First hole band in a continuum model of twisted bilayer WS₂ at 1.5°, with a 5 meV bias

Take a moiré period of 12.1 nm and a mass of 0.4 mₑ, rounded so that a wave p = (h, j), in reciprocal vectors 60° apart, costs 34|p|² = 34(h² + hj + j²) meV. Summing over g = (1, 0), (−1, 1), (0, −1), and with illustrative couplings, one valley's holes see −10 Σ cos(g·r + 75°) + 2.5 in layer 1 and −10 Σ cos(g·r − 75°) − 2.5 in layer 2. Tunnelling out of layer 2 multiplies by −9 Σ exp(iq·r), over q = (−1/3, −1/3), (2/3, −1/3), (−1/3, 2/3). Bloch vector k has p = k + G + K in layer 1 and k + G − K in layer 2, with K = (1/3, 1/3). G is any reciprocal vector. With bands E₁(k) ≤ E₂(k) ≤ …, bound the first one's width W and the gap Δ = min E₂ − max E₁, and test whether the band is topological.

Bounds not marked as approximate are rounded outwards (lower ones down, upper ones up), scaled squared distances up and margins down. Percentages and bounds on W and Δ come from the printed numbers.

The potential is at least −23.8 and the tunnelling at most 27 in norm, so H ≥ 34|p|² − 50.8. Using that on the waves beyond a cutoff, in the Schur complement, gives a lower matrix to set against Ritz's. At Γ and ±K, combine each wave with its turns by 120°, which takes (1, 0) to (−1, 1), and by 240°, weighted by 1, ωᵐ and ω²ᵐ, with ω = exp(2πi/3). H conserves this rotation index m, and the waves with |p|² ≤ 1/3 give these small matrices:

k | m | layer: diagonal entry | size of coupling | lowest level ≤ | with more waves
Γ | 0 | 1: 34/3 + 2.5 − 10 cos 75° ≈ 11.25; 2: 34/3 − 2.5 − 10 cos 75° ≈ 6.25 | 18 | −9.42 | [−12.31, −12.30]
Γ | 1 | 1: 34/3 + 2.5 − 10 cos 195° ≈ 23.493; 2: 34/3 − 2.5 − 10 cos 195° ≈ 18.493 | 9 | 11.66 | [2.88, 2.89]
Γ | 2 | 1: 34/3 + 2.5 − 10 cos 315° ≈ 6.762; 2: 34/3 − 2.5 − 10 cos 315° ≈ 1.762 | 9 | −5.07 | [−5.89, −5.88]
K | 0 | 1: 34/3 + 2.5 − 10 cos 75° ≈ 11.25; 2: −2.5 | 9√3 | −12.66 | [−16.43, −16.42]
K | 1 | 1: 34/3 + 2.5 − 10 cos 315° ≈ 6.762 | – | 6.77 | [0.66, 0.67]
K | 2 | 1: 34/3 + 2.5 − 10 cos 195° ≈ 23.493 | – | 23.50 | [8.00, 8.01]
−K | 0 | 1: 2.5; 2: 34/3 − 2.5 − 10 cos 75° ≈ 6.25 | 9√3 | −11.32 | [−15.20, −15.19]
−K | 1 | 2: 34/3 − 2.5 − 10 cos 315° ≈ 1.762 | – | 1.77 | [−3.36, −3.35]
−K | 2 | 2: 34/3 − 2.5 − 10 cos 195° ≈ 18.493 | – | 18.50 | [6.25, 6.26]

In the whole zone |k| ≤ 1/√3, and one lower matrix serves for all levels below 2 if the omitted waves lie higher:

waves | omitted waves at least | upper − lower for E₁ and E₂ at the corners
24 | 34(√(13/3) − 1/√3)² − 50.8 ≈ 26 | up to about 1.2
42 | 34(√(19/3) − 1/√3)² − 50.8 ≈ 77 | up to about 0.015
72 | 34(√(31/3) − 1/√3)² − 50.8 ≈ 186 | up to about 3.8×10⁻⁵

The rotations and a mirror with complex conjugation leave 1/6 of the zone, a triangle with corners Γ = (0, 0), K′ = (2/3, −1/3) and K = (1/3, 1/3) (K′ is equivalent to −K). Cut it into cells, and let μ ≤ E₁ be the lower matrix's least eigenvalue. For any point c, μ − 34|k − c|² is concave in k, so its least value at the corners bounds the whole cell. With rounded entries, four triangles give E₁ ≥ −17.73:

corners | μ there | c | 34 × squared distance to c | least difference
Γ, (1/3, −1/6), (1/6, 1/6) | −12.31, −14.35, −14.93 | (0.23, 0.03) | 2.07, 0.99, 0.48 | −15.41
(1/6, 1/6), (1/3, −1/6), K | −14.93, −14.35, −16.43 | (0.33, 0.14) | 0.79, 3.17, 1.30 | −17.73
(1/3, −1/6), (1/2, 0), K | −14.35, −15.55, −16.43 | (0.33, 0.14) | 3.17, 0.84, 1.30 | −17.73
(1/3, −1/6), K′, (1/2, 0) | −14.35, −15.20, −15.55 | (0.55, −0.15) | 1.73, 0.88, 0.60 | −16.15

From above, freeze each cell's lowest state at its centre. Its energy is convex in k, so the corners prove E₁ ≤ −11.22:

corners | frozen state's energy there
Γ, (1/6, −1/12), (1/6, 1/6) | −11.22, −12.48, −13.65
(1/6, −1/12), (1/3, −1/6), (1/6, 1/6) | −12.66, −13.56, −13.40
(1/6, 1/6), (1/3, −1/6), K | −14.69, −11.50, −15.14
(1/3, −1/6), K′, K | −13.17, −12.68, −12.31

E₂ is bounded from below like E₁, after adding to the lower matrix a large multiple of the projector on the centre's lowest state, which has rank one. Conversely, E₁ ≤ −16.4211 at K, E₁ ≥ −12.3091 at Γ and E₂ ≤ −5.8881 at Γ, so Δ ≤ 6.4210 and W ≥ 4.1120. The slack is the distance to that, as a share of it. Now bisect the worst cell repeatedly, each half keeping its parent's bound if that is better. Here the corner values and distances aren't rounded.

triangles, at most | min E₁ ≥ | max E₁ ≤ | min E₂ ≥ | W ≤ | slack | time
4 | −17.64 | −11.22 | −6.56 | 6.42 | 56% | 0.2 s
16 | −16.430 | −12.303 | −5.890 | 4.127 | 0.36% | 0.9 s
64 | −16.4212 | −12.3032 | −5.8892 | 4.1180 | 0.15% | 1.7 s

So 4.1120 ≤ W ≤ 4.1180 and 6.4140 ≤ Δ ≤ 6.4210 meV. The band is isolated, with Δ/W ≥ 1.5, and has m = 0, 0 and 0 at Γ, K and −K. Up to sign, their sum is the Chern number modulo 3, so that is a multiple of 3, perhaps zero.

As the bias (half of which is added to layer 1, and half taken from the last layer) varies from its 5 meV, these are the lowest state's m and the least margin by which it lies below the next:

bias | Γ | K | −K
0 | 0, by 6.7 | 0, by 14 | 0, by 14
5 | 0, by 6.4 | 0, by 17 | 0, by 11
15 | 0, by 4.7 | 0, by 22 | 0, by 7.6
40 | 0, by 0.85 | 0, by 25 | 0, by 1.7
80 | 2, by 1.9 | 0, by 26 | 1, by 1.6

So bands 1 and 2 touch at Γ and −K between 40 and 80.